Completing the square for a Coulomb-plus-cubic potential in three dimensions

(a) A particle in three dimensions has H = −∇² + V with V = r³/2 − 4/r (ħ²/2m = 1). E₀ is its lowest energy. Bound E₀ from below by factorizing H, and from above by a trial state.
(b) As in (a), with V = r³/2 − 16/r.

Bounds are rounded outwards (lower ones down, upper ones up). Gaps, and the percentages by which bounds miss, come from the rounded numbers as printed.

(a) The ground state has no node, so work among radial states. Here ∇²ψ = ψ″ + 2ψ′/r, with weight r².

For real W(r), integrating ‖ψ′ + Wψ‖² by parts gives H = A†A + U, with A = d/dr + W and U = V + div W − W², where div W = W′ + 2W/r (it is enough to treat ψ that vanish near r = 0). As A†A ≥ 0, E₀ ≥ inf U, and a number lies under U if the difference can be written with no negative term.

With W = a, U = r³/2 − a² + (2a − 4)/r, and inf U is largest near a = 2.04. For W = 21/10,
  div W = 21/(5r) and W² = 441/100
  U = r³/2 − 441/100 + 1/(5r)
  r(U + 199/50) = r⁴/2 − 43r/100 + 1/5 = (r − 3/5)²(r²/2 + 3r/5 + 27/50) + r/500 + 7/1250 ≥ 0
so E₀ ≥ −199/50 = −3.98.

With W = br + a, U = r³/2 − b²r² − 2abr + 3b − a² + (2a − 4)/r, and inf U is largest near a = 2.00 and b = 0.176. For W = r/6 + 2,
  div W = 1/2 + 4/r and W² = r²/36 + 2r/3 + 4
  U = r³/2 − r²/36 − 2r/3 − 7/2
  U + 61/16 = r³/2 − r²/36 − 2r/3 + 5/16 = (r − 2/3)²(r/2 + 11/20) + (4/45)(r − 7/8)² ≥ 0
so E₀ ≥ −61/16 > −3.813.

Upper bound. The mean energy of any trial state is at least E₀. The state ψ = e^(−ar) has ⟨rⁿ⁺¹⟩/⟨rⁿ⟩ = (n + 3)/(2a), and kinetic energy a². So ⟨H⟩ = a² + 15/(4a³) − 4a, which has a minimum near a = 2.23, and a = 7/3 gives E₀ ≤ 49/9 + 405/1372 − 28/3 < −3.593.

A more flexible state does better. Take ψ = (1 + 3r/2)φ with φ = e^(−3r), so that ψ′/φ = −9r/2 − 3/2. Averaging over the normalized φ², ⟨rⁿ⁺¹⟩/⟨rⁿ⟩ = (n + 3)/6, so ⟨1/r⟩ = 3, ⟨r⟩ = 1/2, ⟨r²⟩ = 1/3, ⟨r³⟩ = 5/18, ⟨r⁴⟩ = 5/18 and ⟨r⁵⟩ = 35/108. Then
  norm = ⟨9r²/4 + 3r + 1⟩ = 3/4 + 3/2 + 1 = 13/4
  kinetic = ⟨81r²/4 + 27r/2 + 9/4⟩ = 27/4 + 27/4 + 9/4 = 63/4
  potential = ⟨9r⁵/8 + 3r⁴/2 + r³/2 − 9r − 12 − 4/r⟩ = 35/96 + 5/12 + 5/36 − 9/2 − 12 − 12 = −7943/288
and E₀ ≤ (63/4 − 7943/288)/(13/4) = −3407/936 < −3.639.

So −3.813 ≤ E₀ ≤ −3.639, a gap of 3.6% of the kinetic energy (4.79). Numerically (uncertified) E₀ ≈ −3.6536. On the same scale the lower bounds −3.980 and −3.813 miss it by 6.8% and 3.3%, and the upper bounds −3.593 and −3.639 by 1.3% and 0.30%. In the numerical state, and for the last W, ⟨A†A⟩ makes up 11% of E₀ + 61/16 and ⟨U + 61/16⟩ the other 89%.

(b) With W = a, U = r³/2 − a² + (2a − 16)/r, and inf U is largest near a = 8.00. For W = 8,
  div W = 16/r and W² = 64
  U = r³/2 − 64
  U + 64 = r³/2 ≥ 0
so E₀ ≥ −64.

With W = br + a, U = r³/2 − b²r² − 2abr + 3b − a² + (2a − 16)/r, and inf U is largest near a = 8.00 and b = 0.00329. For W = r/300 + 8,
  div W = 1/100 + 16/r and W² = r²/90000 + 4r/75 + 64
  U = r³/2 − r²/90000 − 4r/75 − 6399/100
  U + 23999/375 = r³/2 − r²/90000 − 4r/75 + 11/1500 = (r − 1/5)²(r/2 + 11/60) + 1499r²/90000 ≥ 0
so E₀ ≥ −23999/375 > −63.9974.

Upper bound. The state ψ = e^(−ar) has ⟨rⁿ⁺¹⟩/⟨rⁿ⟩ = (n + 3)/(2a), and kinetic energy a². So ⟨H⟩ = a² + 15/(4a³) − 16a, which has a minimum near a = 8.00, and a = 8 gives E₀ ≤ 64 + 15/2048 − 128 < −63.9926.

So −63.9974 ≤ E₀ ≤ −63.9926, a gap of 0.0075% of the kinetic energy (64.0). Numerically (uncertified) E₀ ≈ −63.99268. On the same scale the lower bounds −64.0000 and −63.9974 miss it by 0.011% and 0.0074%, and the upper by 0.00013%. In the numerical state, and for the last W, ⟨A†A⟩ makes up under 1% of E₀ + 23999/375 and ⟨U + 23999/375⟩ the rest.